A bound from hypervirial identities for a quadratic-plus-sextic potential in three dimensions

(a) A particle in three dimensions has H = −∇² + V with V = r⁶/4 − r²/4 (ħ²/2m = 1). E₀ is its lowest energy with angular momentum ℓ = 2. Bound E₀ from below using only the relations between the moments of an eigenstate.
(b) As in (a), with V = r⁶/4 − r²/2.
(c) As in (a), with V = r⁶/4 − r².

Bounds are rounded outwards (lower ones down, upper ones up). Gaps and percentages come from the rounded numbers as printed.

(a) Writing ψ = r²Yf(r), with Y a spherical harmonic, makes f a radial function in 7 dimensions, with ∇²f = f″ + 6f′/r and weight r⁶.

In an eigenstate the commutator of H with rⁿ⁺¹ d/dr averages to zero. Eliminating f′² by the equation of motion leaves E⟨rⁿ⟩ = ⟨rⁿV + rⁿ⁺¹V′/(2n + 2)⟩ − (n(n − 5)(n + 5)/(4(n + 1)))⟨rⁿ⁻²⟩. A combination of these reads E⟨w⟩ = ⟨wU⟩, and if its weight w(r) is positive then E ≥ inf U.

Here
  n = 2: E⟨r²⟩ = ⟨r⁸/2 − r⁴/3 + 7/2⟩
The weight w = r² gives wU = r⁸/2 − r⁴/3 + 7/2, and
  r²(U − 10/3) = r⁸/2 − r⁴/3 − 10r²/3 + 7/2 = (r² − 4/3)²(r⁴/2 + 4r²/3 + 7/9) + (14/9)(r² − 7/6)² ≥ 0
so E₀ ≥ 10/3 > 3.33.

Upper bound. The mean energy of any trial state is at least E₀. The state f = e^(−ar²/2) has ⟨rⁿ⁺²⟩/⟨rⁿ⟩ = (n + 7)/(2a), and kinetic energy 7a/2. So ⟨H⟩ = 7a/2 + 693/(32a³) − 7/(8a), which has a minimum near a = 2.05, and a = 2 gives E₀ ≤ 7 + 693/256 − 7/16 = 2373/256 < 9.27.

A more flexible state does better. Take f = (1 + 3r²)φ with φ = e^(−3r²/2), so that f′/φ = 3r − 9r³. Averaging over the normalized φ², ⟨rⁿ⁺²⟩/⟨rⁿ⟩ = (n + 7)/6, so ⟨r²⟩ = 7/6, ⟨r⁴⟩ = 7/4, ⟨r⁶⟩ = 77/24, ⟨r⁸⟩ = 1001/144 and ⟨r¹⁰⟩ = 5005/288. Then
  norm = ⟨9r⁴ + 6r² + 1⟩ = 63/4 + 7 + 1 = 95/4
  kinetic = ⟨81r⁶ − 54r⁴ + 9r²⟩ = 2079/8 − 189/2 + 21/2 = 1407/8
  potential = ⟨9r¹⁰/4 + 3r⁸/2 − 2r⁶ − 3r⁴/2 − r²/4⟩ = 5005/128 + 1001/96 − 77/12 − 21/8 − 7/24 = 5145/128
and E₀ ≤ (1407/8 + 5145/128)/(95/4) = 27657/3040 < 9.10.

So 3.33 ≤ E₀ ≤ 9.10, a gap of 63% of the height above the bottom of the well (9.09). Numerically (uncertified) E₀ ≈ 8.996. On the same scale the lower bound misses it by 62%, and the upper bounds 9.27 and 9.10 by 3.0% and 1.1%.

(b) Here
  n = 2: E⟨r²⟩ = ⟨r⁸/2 − 2r⁴/3 + 7/2⟩
The weight w = r² gives wU = r⁸/2 − 2r⁴/3 + 7/2, and
  r²(U − 23/8) = r⁸/2 − 2r⁴/3 − 23r²/8 + 7/2 = (r² − 4/3)²(r⁴/2 + 4r²/3 + 63/32) + r⁴/32 + r²/216 ≥ 0
so E₀ ≥ 23/8 = 2.875.

Upper bound. The state f = e^(−ar²/2) has ⟨rⁿ⁺²⟩/⟨rⁿ⟩ = (n + 7)/(2a), and kinetic energy 7a/2. So ⟨H⟩ = 7a/2 + 693/(32a³) − 7/(4a), which has a minimum near a = 2.02, and a = 2 gives E₀ ≤ 7 + 693/256 − 7/8 = 2261/256 < 8.833.

A more flexible state does better. Take f = (1 + 3r²/2)φ with φ = e^(−11r²/8), so that f′/φ = r/4 − 33r³/8. Averaging over the normalized φ², ⟨rⁿ⁺²⟩/⟨rⁿ⟩ = 2(n + 7)/11, so ⟨r²⟩ = 14/11, ⟨r⁴⟩ = 252/121, ⟨r⁶⟩ = 504/121, ⟨r⁸⟩ = 13104/1331 and ⟨r¹⁰⟩ = 393120/14641. Then
  norm = ⟨9r⁴/4 + 3r² + 1⟩ = 567/121 + 42/11 + 1 = 1150/121
  kinetic = ⟨1089r⁶/64 − 33r⁴/16 + r²/16⟩ = 567/8 − 189/44 + 7/88 = 2933/44
  potential = ⟨9r¹⁰/16 + 3r⁸/4 − 7r⁶/8 − 3r⁴/2 − r²/2⟩ = 221130/14641 + 9828/1331 − 441/121 − 378/121 − 7/11 = 220822/14641
and E₀ ≤ (2933/44 + 220822/14641)/(1150/121) < 8.601.

So 2.875 ≤ E₀ ≤ 8.601, a gap of 65% of the height above the bottom of the well (8.81). Numerically (uncertified) E₀ ≈ 8.5416. On the same scale the lower bound misses it by 64%, and the upper bounds 8.833 and 8.601 by 3.3% and 0.67%.

(c) Here
  n = 2: E⟨r²⟩ = ⟨r⁸/2 − 4r⁴/3 + 7/2⟩
The weight w = r² gives wU = r⁸/2 − 4r⁴/3 + 7/2, and
  r²(U − 2) = r⁸/2 − 4r⁴/3 − 2r² + 7/2 = (1/2)(r⁴ − 2)² + (2/3)(r² − 3/2)² ≥ 0
so E₀ ≥ 2.

Upper bound. The state f = e^(−ar²/2) has ⟨rⁿ⁺²⟩/⟨rⁿ⟩ = (n + 7)/(2a), and kinetic energy 7a/2. So ⟨H⟩ = 7a/2 + 693/(32a³) − 7/(2a), which has a minimum near a = 1.96, and a = 2 gives E₀ ≤ 7 + 693/256 − 7/4 = 2037/256 < 7.96.

A more flexible state does better. Take f = (1 + 3r²/2)φ with φ = e^(−5r²/4), so that f′/φ = r/2 − 15r³/4. Averaging over the normalized φ², ⟨rⁿ⁺²⟩/⟨rⁿ⟩ = (n + 7)/5, so ⟨r²⟩ = 7/5, ⟨r⁴⟩ = 63/25, ⟨r⁶⟩ = 693/125, ⟨r⁸⟩ = 9009/625 and ⟨r¹⁰⟩ = 27027/625. Then
  norm = ⟨9r⁴/4 + 3r² + 1⟩ = 567/100 + 21/5 + 1 = 1087/100
  kinetic = ⟨225r⁶/16 − 15r⁴/4 + r²/4⟩ = 6237/80 − 189/20 + 7/20 = 5509/80
  potential = ⟨9r¹⁰/16 + 3r⁸/4 − 2r⁶ − 3r⁴ − r²⟩ = 243243/10000 + 27027/2500 − 1386/125 − 189/25 − 7/5 = 150871/10000
and E₀ ≤ (5509/80 + 150871/10000)/(1087/100) < 7.73.

So 2.00 ≤ E₀ ≤ 7.73, a gap of 68% of the height above the bottom of the well (8.38). Numerically (uncertified) E₀ ≈ 7.607. On the same scale the lower bound misses it by 67%, and the upper bounds 7.96 and 7.73 by 4.2% and 1.5%.